Raising a 2-RDM bound without knowing the answer: 6 electrons in 6 orbitals of acetyl fluoride with its C2–O bond stretched to 2.45 Å

Acetyl fluoride (C₂H₃FO, SMILES CC(=O)F, with its heavy atoms numbered from the left), with its C2–O bond stretched from 1.18 to 2.45 Å. Its heavy atoms lie in the xy plane. Bond lengths in Å: C1–C2 1.48. We keep 6 electrons in 6 localized RHF/6-31G orbitals, and freeze the other 26. Filled in the mean field: 1 = σ(C1–C2), 2 = sp(C2), 3 = pz(O). Empty: 4 = pz(C2), 5 = p(O), 6 = σ*(C1–C2).

H = Σ h_pq E_pq + ½ Σ (pq|rs)(E_pq E_rs − δ_qr E_ps), where E_pq = a_p†a_q + b_p†b_q, and a and b annihilate up and down electrons. Our bounds are for this finite model, defined by these rounded integrals, with h_pq = h_qp, (pq|rs) = (qp|rs) = (rs|pq) and all others zero. Repulsion integrals under 3 were replaced by their mean field. All energies are in millihartree.
h11 = −2743, h22 = −2554, h33 = −2207, h44 = −2234, h55 = −2251, h66 = −1724, h12 = −149, h15 = −24, h16 = 259, h25 = −30, h26 = 16, h34 = −4, h56 = 4
(11|11) = 714, (11|22) = 419, (11|33) = 177, (11|44) = 494, (11|55) = 204, (11|66) = 638, (22|22) = 645, (22|33) = 278, (22|44) = 529, (22|55) = 325, (22|66) = 426, (33|33) = 792, (33|44) = 205, (33|55) = 696, (33|66) = 177, (44|44) = 592, (44|55) = 240, (44|66) = 483, (55|55) = 756, (55|66) = 205, (66|66) = 620
(12|12) = 16, (14|14) = 35, (15|15) = 4, (16|16) = 154, (24|24) = 74, (25|25) = 50, (26|26) = 28, (35|35) = 38, (45|45) = 5, (46|46) = 31, (56|56) = 3
(11|12) = 14, (11|15) = −27, (11|16) = −18, (11|25) = 64, (11|26) = −42, (11|34) = 9, (11|56) = −4, (22|12) = 12, (22|16) = −107, (22|25) = 90, (22|26) = 27, (22|34) = 9, (22|56) = 12, (33|12) = −5, (33|15) = 28, (33|16) = −21, (33|25) = −96, (33|26) = 12, (33|34) = −27, (33|56) = 5, (44|12) = 21, (44|15) = −11, (44|16) = −116, (44|25) = 85, (44|26) = −3, (44|34) = 11, (44|56) = 8, (55|12) = −5, (55|15) = 29, (55|16) = −30, (55|25) = −97, (55|26) = 15, (55|34) = −21, (55|56) = 7, (66|12) = 7, (66|15) = −24, (66|16) = −5, (66|25) = 66, (66|26) = −30, (66|34) = 9
(12|15) = 3, (12|16) = −16, (12|25) = 5, (12|26) = −15, (12|56) = −4, (14|24) = 30, (14|45) = 6, (14|46) = −31, (15|25) = −8, (16|25) = −24, (16|26) = −12, (16|56) = −12, (23|24) = 4, (23|35) = −8, (24|45) = 19, (24|46) = −24, (25|26) = 3, (25|34) = 7, (26|56) = 8, (45|46) = −5

We want a good lower bound on the energy E of the lowest singlet, and will compare with a trial state only at the end. The variational 2-RDM (two-electron reduced density matrix) lower bound, or bootstrap, is a semidefinite program. Its unknowns are the one- and two-body moments (expectation values), and it minimizes ⟨H⟩ under conditions that the true state meets. The moments that it finds, the minimizer, need not be those of any state. They can be taken real, and averaged over spin rotations and the changes of orbitals' signs that leave H unchanged. We start with the sum rules ⟨N⟩ = 6, ⟨E_pq N⟩ = 6⟨E_pq⟩ and ⟨S²⟩ = 0, and with ⟨O†O⟩ ≥ 0 for every O that removes two electrons (the P condition), adds two (Q) or moves one (G). At each step we try further conditions, going on to larger ones, up to a limit, if none gains much. We shortlist them by their results, and from that list keep the cheapest that gains at least half as much as the best.

For orbital 1, say, α1 = a1†a1, β1 = b1†b1, α1′ = 1 − α1, n1 = E11, m1 = 2 − n1, S1 is its spin, and z1, s1 and d1 project on zero, single and double occupation. Numbers are computed in floating point unless they are called proved. Proved bounds are rounded outwards. Unproved energies and gains can be off by 1 in their last digit, as we round them so that they add up. Working uses the printed numbers, an expectation value given without working uses the unrounded moments, and a 0 may be a small number rounded.

Step 1. P, Q and G give −9484.625. We show a few of the moments, rounded, in units of 10⁻⁴.
moment | meaning | minimizer
m3 | holes in pz(O) | 7829
n5 | electrons in p(O) | 6923
n4 | electrons in pz(C2) | 6920
m3n5 | holes in pz(O) times electrons in p(O) | 7770
m3n4 | holes in pz(O) times electrons in pz(C2) | 7675
m2n5 | holes in sp(C2) times electrons in p(O) | 7172
S3·S4 | spin correlation of pz(O) and pz(C2) | −4527
S2·S5 | spin correlation of sp(C2) and p(O) | −2976
S2·S3 | spin correlation of sp(C2) and pz(O) | −1965
E52E43 | electrons from sp(C2) to p(O) and from pz(O) to pz(C2) | −5273
E52 | an electron from sp(C2) to p(O) | −3790
E43 | an electron from pz(O) to pz(C2) | 3132

Erdahl's T1 condition is ⟨O†O + OO†⟩ ≥ 0 for any sum O of products of three annihilators. The three-body terms cancel. T2 is like T1, but for products of a creator followed by two annihilators. The negative eigenvalues of the whole T1 matrix, over spin orbitals, add up to −8464 in those units, with most weight on products of the orbitals 335 (12%), 255 (9%), 334 (8%) and 146 (7%). Those of T2 add up to −38286, led by 3†24 (7%), 5†34 (6%), 3†25 (5%) and 4†35 (5%).

To find the numbered tests, we scan thousands of simple inequalities at the minimizer, and pick a few that it breaks, favouring short ones with a large estimated gain.

(1) X = n5 − m2, the electrons in sp(C2) and p(O) less 2, takes integer values, so X² ≥ X.
⟨X⟩ = ⟨n5 − m2⟩ = 6923 − 5608 = 1315
⟨X²⟩ = ⟨m2 + n5 + 2 z2 + 2 d5 − 2 m2n5⟩ = 5608 + 6923 + 2(371) + 2(879) − 2(7172) = 687
⟨½X(X − 1)⟩ = ½(687) − ½(1315) = −314, which is impossible.

(2) An orbital that is empty or doubly occupied acts as a spin ½ (Anderson's pseudospin), which adding a pair flips. W = ¼[(n2 − 1)(n3 − 1) + (E23² + E32²)] is a product of the pseudospins of sp(C2) and pz(O). It is ¼ or −¾ if neither is singly occupied, and otherwise 0. So W ≤ ¼(1 − s3).
⟨¼(1 − s3) − W⟩ = ⟨¼ m2 + ½ z3 − ¼ m2m3 − ½ E32²⟩ = ¼(5608) + ½(339) − ¼(6280) − ½(613) = −305, which is impossible.

Braces limit O to some orbitals. Three sets in braces give the orbitals for each of O's three factors. Doublet or quartet limits O to that spin. We can ask that a few orbitals have a positive reduced density matrix, with only the electron numbers and spins that the other orbitals can complete. Its higher moments are new unknowns, shared with any other condition on those orbitals.
A condition's cost is its number of Lagrange multipliers: one for an equation or inequality, and r(r + 1)/2 for each spin block with r rows, which makes 2034 for P, Q and G. Its least eigenvalue is that of its matrix at the current minimizer, in the moments' units, with a row for each distinct product of operators. Its gain is the rise in the bound when we add it and solve again. A density matrix has a row for each allowed state. Higher moments are chosen to make the least eigenvalue as large as possible, even where kept conditions share them.
To search for good orbitals for a type of condition, we estimate the gains of many choices, solve with up to three of the most promising, and list the best. Other candidates may just take the orbitals of a numbered test. In all we solve with 15 conditions, and list 7.
condition | cost | least eigenvalue | gain
(2) alone | 1 | – | 1.726
(1) for every choice of orbitals | 15 | – | 0.526
density matrix of {2,3} | 15 | −152 | 1.868
T1 on {2,3,5} | 37 | −606 | 2.751
quartet T1 on {1,2,4,5,6} | 55 | −69 | 1.572
density matrix of {2,3,5} | 105 | −79 | 8.198
T2 on {3,5}†{3,4}{3,5} | 126 | −347 | 1.674
We keep the density matrix of {2,3,5}, and the bound rises to −9476.427.

Step 2. The unit is now 10⁻³. From here on we mostly pick moments that have changed a lot, or that a test below depends on.
moment | meaning | last minimizer | minimizer
d5 | p(O) doubly occupied | 88 | 26
n4 | electrons in pz(C2) | 692 | 834
S4·S5 | spin correlation of pz(C2) and p(O) | −193 | −270
E52 | an electron from sp(C2) to p(O) | −379 | −384
E23E54 | electrons from pz(O) to sp(C2) and from pz(C2) to p(O) | −66 | 127

The negative eigenvalues of T1 add up to −578, led by 334 (10%), 255 (7%), 344 (7%) and 234 (6%). Those of T2 add up to −2544, led by 3†25 (6%), 5†34 (6%), 4†25 (5%) and 5†24 (4%).

(3) This tests the amplitude for moving a pair from pz(O) to p(O) with the T1 operators u = a2a5b5, v = a2a3b3 and w = a3a4b5, writing (u,v) for ⟨u†v + vu†⟩.
(u,u) = ⟨α2α5β5 + α2′α5′β5′⟩ = ⟨½ m2 + d5 − ½ m2n5⟩ = ½(636) + 26 − ½(652) = 18
(v,v) = ⟨α2α3β3 + α2′α3′β3′⟩ = ⟨1 − ½ m2 − m3 + z3 + ½ m2m3⟩ = 1000 − ½(636) − 863 + 19 + ½(623) = 149.5
(w,w) = ⟨α3α4β5 + α3′α4′β5′⟩ = ⟨½ m3 − ¼ m3n4 − ¼ m3n5 + ¼ n4n5 + ⅓ S3·S4 − ⅓ S3·S5 − ⅓ S4·S5⟩ = ½(863) − ¼(844) − ¼(736) + ¼(683) + ⅓(−507) − ⅓(159) − ⅓(−270) ≈ 75
(u,v) = ⟨a5†b5†b3a3⟩ = ⟨½ E53²⟩ = ½(−103) = −51.5
(u,w) = ⟨a2†a5†a4a3⟩ = ⟨⅙ E23E54 − ⅙ E53E24⟩ = ⅙(127) − ⅙(−9) ≈ 22.7
(v,w) = ⟨−a4†b5†b3a2⟩ = ⟨−⅓ E42E53 − ⅙ E52E43⟩ = −⅓(15) − ⅙(−499) ≈ 78
For O = 2u + v − w, (O,O) = 4(18) + 149.5 + 75 + 4(−51.5) − 4(22.7) − 2(78) ≈ −156, which is impossible.

T2′ extends T2 by letting each of its two squares add its own single annihilators, on any of the same orbitals, to O.
We solve with 30 conditions, and list 12. From a long list like this one we also drop some at random, but never the best of all.
condition | cost | least eigenvalue | gain
(3) alone | 1 | – | 0.229
(3) with any coefficients | 6 | −27 | 0.290
T1 on {2,3,5} | 37 | 0.02 | 0.000
quartet T1 | 210 | −5.2 | 1.082
density matrices of {1,2,6} and {1,4,6} | 210 | −0.49 | 2.289
T1 on {1,2,4,6} | 220 | −6.3 | 2.169
quartet T2 on {2,3,4,5,6}†{2,4,5}{3,4,5} | 465 | −40 | 1.090
T2 on {1,2,4,5}†{3,5}{3,4,5} | 606 | −28 | 0.588
T1 on {1,2,4,5,6} | 875 | −14 | 4.670
T2 on {3,4,5}†{2,3,4,5}{2,3,4,5} | 1347 | −49 | 0.848
T2′ on {3,4,5}†{2,3,5}{3,4,5} | 1446 | −51 | 0.848
T1 on {1,2,3}{2,4,5}{2,3,4,5,6} | 1446 | −50 | 4.009
The last addition has cut the gain of T1 on {2,3,5} from 2.751 to 0.000. We keep T1 on {1,2,4,5,6}, and the bound rises to −9471.757.

Step 3. The unit is now 10⁻⁴.
moment | meaning | last minimizer | minimizer
m3 | holes in pz(O) | 8629 | 8819
n4 | electrons in pz(C2) | 8341 | 8600
z3 | pz(O) empty | 186 | 158
m3n5 | holes in pz(O) times electrons in p(O) | 7360 | 7434
E52 | an electron from sp(C2) to p(O) | −3835 | −3872

The negative eigenvalues of T1 add up to −3521, led by 235 (8%), 334 (7%), 146 (7%) and 355 (6%). Those of T2 add up to −15154, led by 5†34 (6%), 3†25 (5%), 5†24 (4%) and 4†25 (4%).

(4) This tests the amplitude for moving an electron from pz(O) to pz(C2) with the T1 operators u = a3b3a5, v = a2a5b5, w = b1a3a4 and x = a3b4a5.
(u,u) = ⟨α3β3α5 + α3′β3′α5′⟩ = ⟨½ n5 + z3 − ½ m3n5⟩ = 76
(v,v) = ⟨α2α5β5 + α2′α5′β5′⟩ = ⟨½ m2 + d5 − ½ m2n5⟩ = 150
(w,w) = ⟨β1α3α4 + β1′α3′α4′⟩ = ⟨½ n4 + ¼ m1m3 − ¼ m1n4 − ¼ m3n4 − ⅓ S1·S3 − ⅓ S1·S4 + ⅓ S3·S4⟩ = 440
(x,x) = ⟨α3β4α5 + α3′β4′α5′⟩ = ⟨½ m3 − ¼ m3n4 − ¼ m3n5 + ¼ n4n5 − ⅓ S3·S4 + ⅓ S3·S5 − ⅓ S4·S5⟩ = 5343
(u,v) = ⟨−a2†b5†b3a3⟩ = ⟨−½ E23E53⟩ = 90
(u,w) = ⟨−a5†b3†b1a4⟩ = ⟨−⅓ E31E54 − ⅙ E51E34⟩ = −116
(u,x) = ⟨−b4†b3α3′ + b4†b3α5⟩ = ⟨−½ E43m3 + ⅓ E43n5 + ⅙ E53E45⟩ = 603
(v,w) = 0
(v,x) = ⟨−a2†b5†b4a3⟩ = ⟨−⅓ E23E54 − ⅙ E53E24⟩ = −112
(w,x) = ⟨−a5†b4†b1a4⟩ = ⟨−⅙ E51n4 − ⅓ E41E54⟩ = −81
For O = 11u − 5v + 2w − x, (O,O) = 121(76) + 25(150) + 4(440) + 5343 − 110(90) + 44(−116) − 22(603) − 20(0) + 10(−112) − 4(−81) = −9017, which is impossible.

We solve with 15 conditions, and list 8.
condition | cost | least eigenvalue | gain
density matrix of {3,4,5} | 105 | −16 | 0.446
T1 on {3,5}{4,5}{1,2,3} | 218 | −206 | 0.595
T2 on {3,4}†{4,5}{1,2,3,5} | 570 | −133 | 0.480
T1 on {3,4}{1,2,5,6}{1,2,5,6} | 606 | −158 | 1.313
quartet T2 on {1,2,3,4}†{1,3,4,5,6}{2,3,4,5,6} | 1830 | −190 | 1.339
all of T1 | 2695 | −312 | 2.321
T2′ on {2,3,4,5} | 2928 | −485 | 0.680
T2 on {1,2,3,4,5}†{3,4,5}{2,3,4,5} | 3315 | −378 | 0.911
We keep T1 on {3,4}{1,2,5,6}{1,2,5,6}, and the bound rises to −9470.444.

Step 4.
moment | meaning | last minimizer | minimizer
d5 | p(O) doubly occupied | 237 | 212
S2·S3 | spin correlation of sp(C2) and pz(O) | −2700 | −2776
S4·S5 | spin correlation of pz(C2) and p(O) | −2823 | −2917
E32E54 | electrons from sp(C2) to pz(O) and from pz(C2) to p(O) | −720 | −283
E52E43 | electrons from sp(C2) to p(O) and from pz(O) to pz(C2) | −4705 | −5394

The negative eigenvalues of T1 add up to −2067, led by 334 (13%), 255 (10%), 344 (9%) and 234 (7%). Those of T2 add up to −9513, led by 5†34 (8%), 3†25 (7%), 4†25 (5%) and 3†45 (4%).

(5) This tests the amplitude for moving a pair from pz(O) to p(O) with the T1 operators u = a2a5b5, v = a2a3b3, w = a2a3b4 and x = b3a4a5.
(u,u) = ⟨α2α5β5 + α2′α5′β5′⟩ = ⟨½ m2 + d5 − ½ m2n5⟩ = 134
(v,v) = ⟨α2α3β3 + α2′α3′β3′⟩ = ⟨1 − ½ m2 − m3 + z3 + ½ m2m3⟩ = 1226
(w,w) = ⟨α2α3β4 + α2′α3′β4′⟩ = ⟨½ n4 + ¼ m2m3 − ¼ m2n4 − ¼ m3n4 + ⅓ S2·S3 − ⅓ S2·S4 − ⅓ S3·S4⟩ = 2397
(x,x) = ⟨β3α4α5 + β3′α4′α5′⟩ = ⟨½ m3 − ¼ m3n4 − ¼ m3n5 + ¼ n4n5 − ⅓ S3·S4 − ⅓ S3·S5 + ⅓ S4·S5⟩ = 2337
(u,v) = ⟨a5†b5†b3a3⟩ = ⟨½ E53²⟩ = −392
(u,w) = ⟨a5†b5†b4a3⟩ = ⟨½ E53E54⟩ = −284
(u,x) = ⟨a2†b5†b3a4⟩ = ⟨⅙ E23E54 + ⅓ E53E24⟩ = −11
(v,w) = ⟨b4†b3 − b4†b3α2′ − b4†b3α3′⟩ = ⟨½ E43 − ½ E43m3 − ⅓ E43m2 + ⅙ E42E23⟩ = 1295
(v,x) = ⟨a4†a5†a3a2⟩ = ⟨⅙ E42E53 − ⅙ E52E43⟩ = 949
(w,x) = 0
For O = 4u + 3v − w − x, (O,O) = 16(134) + 9(1226) + 2397 + 2337 + 24(−392) − 8(−284) − 8(−11) − 6(1295) − 6(949) + 2(0) = −2600, which is impossible.

We solve with 7 conditions, and list 6.
condition | cost | least eigenvalue | gain
(5) alone | 1 | – | 0.060
density matrix of {2,3,4,5} | 860 | −8.2 | 1.150
density matrices of {1,3,4,5} and {2,3,4,5} | 1720 | −8.2 | 1.343
all of T1 | 2695 | −263 | 1.008
T2 on {1,2,3,4,5}†{2,3,4,5}{2,3,4,5} | 3705 | −331 | 0.401
quartet T2 | 4095 | −257 | 0.799
We keep the density matrix of {2,3,4,5}, and the bound rises to −9469.294.

We stop here, as the conditions' gains have become small next to their total so far.

How much is still missing? The bound has risen by 15.331, while the sum of T2's negative eigenvalues, in units of 10⁻³, has gone from −3829 to −396. But that sum can't see what T2 itself misses, so a small one doesn't mean a small gap. To know, we need an upper bound.
A configuration lists the number of electrons in each orbital. The upper bound comes from a trial state, here the lowest singlet eigenvector, at −9466.360. Its main configurations, with their weights rounded down, are 211110 65.7%, 221100 18.2%, 222000 7.9%, 121110 4.6%, 212010 0.84%, 220020 0.75%. So the gap was 18.265 and is now 2.934, with 84% of it closed.

These four additions cost 2446. Leaving out each addition in turn would lose 0.000, 2.487, 0.899 and 1.150. So the density matrix of {2,3,5} could now be dropped. For comparison, P, Q and G would leave 5.257 with all of T1 at a cost of 2695, or 3.568 with all of T2′ at a cost of 30201.

For the conditions that we kept, the Lagrange multipliers write H as a constant plus terms with nonnegative expectation values (a sum-of-squares certificate, too long to print). Rounding them and the trial state, checking in exact arithmetic and rounding the result outwards proves −9469.294 ≤ E ≤ −9466.359.
Evaluating the certificate in the trial state shows where the remaining gap is, rounded so as to add up: 0.037 in P, 0.143 in Q, 0.746 in G, 0.052 in the density matrix of {2,3,5}, 0.766 in T1 on {1,2,4,5,6}, 0.877 in T1 on {3,4}{1,2,5,6}{1,2,5,6} and 0.313 in the density matrix of {2,3,4,5}.